Two-sided bounds on the π ionization energies of trans-cinnamic acid

trans-Cinnamic acid, C₉H₈O₂, has the SMILES OC(=O)/C=C/c1ccccc1, whose order numbers its heavy atoms. It is held planar, with these (y, z) in Å: O1 (−0.98, 4.27), C2 (0.07, 3.40), O3 (1.22, 3.78), C4 (−0.39, 2.00), C5 (0.51, 1.00), C6 (0.24, −0.44), C7 (1.33, −1.33), C8 (1.14, −2.71), C9 (−0.16, −3.23), C10 (−1.25, −2.36), C11 (−1.06, −0.98), H on O1 (−0.59, 5.16). The other hydrogens lie on the outer bisectors, with C–H = 1.09 Å. Ĥ is the Coulomb Hamiltonian of 8 of its 12 valence π electrons (70 electrons in all are frozen) in 8 orbitals: π₃² π₄² π₅² π₆² of Hartree–Fock (RHF) in 6-31G, and the lowest 4 of the 5 virtual π combinations closest to the STO-3G space. Its rounded integrals define a finite-basis problem, not the continuum one. Energies are in eV, with totals counted from E(RHF) = −495.006 Eh. The Fock levels are π₃ −13.18 (46% on O1), π₄ −11.49 (28% on C5), π₅ −9.55, π₆ −8.75 (24% on C4), π₇ 3.48 (24% on C5), π₈ 6.01, π₉ 6.64 (25% on C2) and π₁₀ 9.55 (27% on C4). Percentages are uncertified weights of orbitals on atoms and, below, of vectors in excitations i → a of the RHF determinant (only the largest are listed).

ψ is the lowest of 1764 ¹A′ states (in Cs). Bound the vertical ionization energies I₁ ≤ I₂ ≤ …, counted within each symmetry, to ²A″ states of C₉H₈O₂⁺ in the same orbitals, with trial spaces of up to n + 1 holes and n particles (1h, 2h1p, …) and sharp floors under higher levels. Bounds are rounded outwards. Widths are taken from the printed bounds; other table entries, intermediate steps and diagnostics use unrounded values.

As exceptions, the intervals for I + ε and comparisons between bounds come from the printed numbers. In the tables, the Ritz value θ₁ is an upper bound, and so is rounded up.

A converged Temple bound fixes ψ's energy at −1.8755. Counted from there, Ritz values θ_j are upper bounds on I_j. Let W be the Gram matrix of their residuals, with W₁₁ = σ₁². Let β_m be level m + 1, rounded down after an untimed diagonalization and proved by a Cholesky factorization, so that I_(m+1) ≥ β_m. If θ_m < β_m, the eigenvalues of the m×m matrix θ_j δ_jk − W_jk/√((β_m − θ_j)(β_m − θ_k)) are lower bounds on I₁ to I_m (Lehmann; Temple for m = 1).

²A″ has 2352 states, beginning with 90% π₆ hole, 89% π₅ hole, 82% π₄ hole and 76% π₃ hole, and β₁ = 9.66, β₂ = 11.24 and β₃ = 12.50. The bare π₆ hole has θ = 8.752 + 1.875, and 16% of its variance is from 2h1p terms; its largest part is 15% π₅² π₆ → π₈². At 3h2p, θ₁ = 8.953, θ₂ = 9.759, W₁₁ = 3.416, W₂₂ = 3.283 and |W₁₂| = 0.008727. Temple gives I₁ ≥ 8.953 − 3.416/(9.66 − 8.953) > 4.11. For m = 2 the diagonal is 8.953 − 3.416/2.287 = 7.46 and 9.759 − 3.283/1.481 = 7.54, and the coupling 0.008727/√(2.287×1.481) = 0.00474, so I₁ ≥ 7.45 and I₂ ≥ 7.54.
space | size | ms | θ₁ | σ₁ | I₁ ≥ (m = 1) | I₁ ≥ (m = 2) | I₁ ≥ (m = 3) | I₂ without β₁ | I₃ without β₂
1h | 4 | 11 | 10.63 | 5.82 | – | – | – | ≤ 11.43 | ≤ 13.37
2h1p | 68 | 10 | 10.15 | 5.28 | – | −167 | – | [−15.36, 11.08] | ≤ 12.61
3h2p | 412 | 17 | 8.96 | 1.85 | 4.11 | 7.45 | 7.04 | [8.05, 9.76] | [8.56, 11.41]
4h3p | 1176 | 160 | 8.91 | 1.38 | 6.39 | 8.09 | 8.36 | [8.94, 9.73] | [9.59, 11.31]
5h4p | 1940 | 720 | 8.861 | 0.270 | 8.769 | 8.829 | 8.840 | [9.649, 9.671] | [11.14, 11.26]
6h5p | 2284 | 1000 | 8.8597 | 0.160 | 8.8276 | 8.8488 | 8.8525 | [9.659, 9.671] | [11.224, 11.250]
At 4h3p, m = 3 is 4.6 times as tight as Temple.

The best bounds, including those from β, compare with Koopmans' theorem (ε is the Fock level, as rounded) as follows, for the distinct tabulated levels enclosed to within 2 eV:
state | largest part | I | width/I | Koopmans' −ε | I + ε
1 ²A″ | 90% π₆ hole | [8.8525, 8.8597] | 0.081% | 8.75 | [0.1025, 0.1097]
2 ²A″ | 89% π₅ hole | [9.66, 9.671] | 0.11% | 9.55 | [0.110, 0.121]
3 ²A″ | 82% π₄ hole | [11.24, 11.250] | 0.089% | 11.49 | [−0.250, −0.240]